Two spinless fermions in a row of four wells, in one dimension

Two spinless fermions (ħ = m = 1) move in the continuum on the whole line, in the potential v(x) = −4 exp(−(x + 3)²) − 3 exp(−(x + 1)²) − 3 exp(−(x − 1)²) − 3 exp(−(x − 3)²). They have the softened dipolar repulsion w(r) = 0.5/(r² + 0.5625)^(3/2). E is the lowest level, and E′ the second level.

Bounds, including those on v, orbital energies and Onsager's cost, are rounded outwards (lower ones down, upper ones up). Gaps come from the printed numbers.

Cutting the line at ±8 with Neumann conditions can only lower E, and v ≥ −0.001 outside. With one or two particles out there, their repulsion dropped and the rest bounded as below, the energy is at least −3.036 − 0.001 = −3.037 or −2 × 0.001 = −0.002. So a lower bound for |x| < 8 holds on the whole line, up to −3.037.

Inside the cuts, orbitals 1 to 4 have energies of at least −3.0357, −2.5604, −2.2636, −1.8706. Dropping w gives E ≥ −3.0357 − 2.5604 = −5.5961.

Onsager: w is positive definite, so the two particles with countercharges 0.6, 0.3, 0.4 and 0.2 at −3, −1, 1 and 3 have energy ≥ 0, self-terms included. In place of their repulsion, v gains 0.6w(|x + 3|) + 0.3w(|x + 1|) + 0.4w(|x − 1|) + 0.2w(|x − 3|), at a cost of ½(2 + 0.6² + 0.3² + 0.4² + 0.2²)w(0) + 0.38w(2) + 0.3w(4) + 0.12w(6) ≤ 1.593. The new levels inside the cuts give E ≥ −2.572 − 2.250 − 1.593 = −6.415, worse than dropping w.

A preliminary trial state gives E ≤ −5.56. Bazley's inequality w ≥ P[P(w + c)⁻¹P]⁻¹P − c holds for any projection P and shift c > 0. If P keeps the orbital products with energy under the cutoff −5.56 + c, all others stay at or above −5.56, and a finite matrix gives the bound. For the orbitals (1,2) alone, ⟨w⟩ ≈ 0.072 − 0.040 ≈ 0.032 would become 1/1.902 − 0.5 ≈ 0.026 at c = 0.5. The cutoff −5.06 keeps (1,2) and (1,3), where 1/(w + 0.5) ≈ [[1.902, −0.093], [−0.093, 1.826]]. From unrounded entries and orbital energies, H becomes [[−5.5687, 0.0268], [0.0268, −5.2501]], which gives −5.571. The best trial state's main configurations in the first eight orbitals have these uncertified weights.
orbitals | energy | in that matrix's lowest state | in the best trial state
(1,2) | −3.0357 − 2.5604 = −5.5961 | 0.9931 | 0.9901
(1,3) | −3.0357 − 2.2636 = −5.2993 | 0.0069 | 0.0089
(1,4) | −3.0357 − 1.8706 = −4.9063 | left out | 0.0003
(2,3) | −2.5604 − 2.2636 = −4.8240 | left out | 0.0003
all others | – | under 0.0005 | 0.0004

Rayleigh–Ritz with walls at ±8 gives upper bounds, and gaps are relative to w's effect, 0.0273.
c | cutoff | Neumann states | lower | upper | gap | time
0.5 | −5.06 | 2 | −5.5710 | −5.5675 | 13% | 40 ms
1.5 | −4.06 | 7 | −5.5694 | −5.5683 | 4.0% | 40 ms
3 | −2.56 | 18 | −5.56898 | −5.56866 | 1.2% | 50 ms
5 | −0.56 | 50 | −5.56889 | −5.56877 | 0.44% | 50 ms
10 | 4.44 | 151 | −5.568850 | −5.568831 | 0.070% | 60 ms
So −5.568850 ≤ E ≤ −5.568831. The trial state has ⟨w⟩ ≈ 0.0233 and largest natural occupations 1.000, 1.000, under 0.001, under 0.001, with 0.877, 0.310, 0.587 and 0.226 particles nearest to x = −3, −1, 1 and 3.

The same method encloses the other states.
state | bound without w (inside the cuts) | main orbitals and weight | lower | upper | minus E
second level | −5.2993 | (1,3), 98% | −5.2419972 | −5.2419945 | [0.3268338, 0.3268555]
third level | −4.9063 | (1,4), 98% | −4.8538455 | −4.8538423 | [0.7149855, 0.7150077]

Other repulsions give:
w | E | E′ − E
0.05/(r² + 0.5625)^(3/2) | [−5.59279, −5.59278] | [0.29987, 0.29989]
0.125/(r² + 0.5625)^(3/2) | [−5.58831, −5.58829] | [0.30449, 0.30452]
0.25/(r² + 0.5625)^(3/2) | [−5.58132, −5.58131] | [0.31214, 0.31216]
0.75/(r² + 0.5625)^(3/2) | [−5.55793, −5.55792] | [0.34044, 0.34046]